Barta's bound for the XXZ model on a polyhedron of 16 triangles and 6 quadrilaterals

For 16 spins 1/2, H = Σ (−SᵢˣSⱼˣ − SᵢʸSⱼʸ + 2 SᵢᶻSⱼᶻ) over 36 bonds: the path 1–2–…–16, 1–3, 1–4, 2–4, 2–7, 2–10, 3–12, 3–13, 4–15, 5–7, 5–8, 5–15, 6–8, 7–10, 8–14, 9–11, 9–12, 9–14, 10–12, 13–15, 13–16, 14–16. Bound the lowest energy E with total Sᶻ = 0, and the step from E to the lowest energy with Sᶻ = 1.

Bounds are rounded outwards (lower ones down, upper ones up) unless marked “about”, and the stars' minima are rounded down. Errors and the step's range come from the printed bounds.

Every exchange element is −1/2, though the graph has odd loops, so E ≥ min Hψ/ψ for any ψ > 0 on the 12,870 configurations with 8 spins down. If a counts antiparallel bonds, ψ = 1 has Hψ/ψ = 18 − 1.5a. As a is at most 24 and averages 36×2×8×8/(16×15) = 96/5, −18 ≤ E ≤ −10.800.

Take ψ = tᵃ with t = 1.27. Exchanging an antiparallel bond's spins adds −½t^(the change in a) to the diagonal energy. The worst configuration at each a:
a | configurations | down spins of the worst | Hψ/ψ
24 | 450 | {1,2,5,6,9,10,13,14} | −6 − ½(10 + 12t⁻² + 2t⁻⁴) ≥ −15.105
22 | 3240 | {2,3,4,6,8,11,13,14} | −4 − ½(2t² + 16 + 4t⁻²) ≥ −14.853
20 | 3534 | {1,3,6,8,9,10,13,14} | −2 − ½(2t⁴ + 7t² + 5 + 5t⁻² + t⁻⁴) ≥ −14.489
18 | 3192 | {1,2,7,8,9,10,13,14} | −½(4t⁴ + 9t² + 2 + 3t⁻²) ≥ −14.391
16 | 1506 | {1,3,6,8,9,12,13,14} | 2 − ½(8t⁴ + 8t²) ≥ −14.858
14 | 744 | {1,2,3,6,7,10,12,13} | 4 − ½(8t⁴ + 6t²) ≥ −11.245
12 | 174 | {1,2,3,7,10,11,12,13} | 6 − ½(8t⁴ + 4t²) ≥ −7.632
10 | 24 | {1…7,10} | 8 − ½(2t⁶ + 4t⁴ + 4t²) ≥ −4.625
8 | 6 | {1…8} | 10 − ½(8t⁶) ≥ −6.784
So E ≥ −15.105. Raising t worsens the row a = 16, and lowering it a = 24. Numerically, those values of a hold 0.21% and 40% of the true state's weight.

For comparison, a star of d bonds with Sᶻ = m has its lowest level at −Δ/4 − ½√((d+1)²/4 + (Δ² − 1)m²) if |m| ≤ (d − 1)/2, where Δ = 2 is the zz coupling. Its polarized states, at Δd/4, lie higher. H is half the sum of the stars of 3 and 5 bonds around every site, with the minima −0.5 − ½√(2² + 3×1²) and −0.5 − ½√(3² + 3×2²), so E ≥ ½(−4×1.823 − 12×2.792) = −20.398.

The eigenvector certifies −13.89870 ≤ E ≤ −13.89869. Barta's and Rayleigh's bounds, each optimized, with parameters counted after symmetry and errors relative to that upper end:
  tᵃ (1 parameter): −15.070 (8.4%) and −13.680 (1.6%)
  a factor per bond (3 parameters): −14.814 (6.6%) and −13.849 (0.36%)
  + pairs at distance 2 (6 parameters): −14.801 (6.5%) and −13.872 (0.19%)
  + all pairs (7 parameters): −14.766 (6.2%) and −13.873 (0.18%)
Rayleigh's best t is about 1.456, and at its unrounded value Barta's bound is about −28.1.

With 7 spins down, such functions give [−13.876, −13.313]. So by them alone the step lies between −13.876 + 13.873 = −0.003 and −13.313 + 14.766 = 1.453, which doesn't even show its sign. That sector's eigenvector certifies [−13.32533, −13.32532], and the two eigenvectors narrow the difference to [0.57336, 0.57338].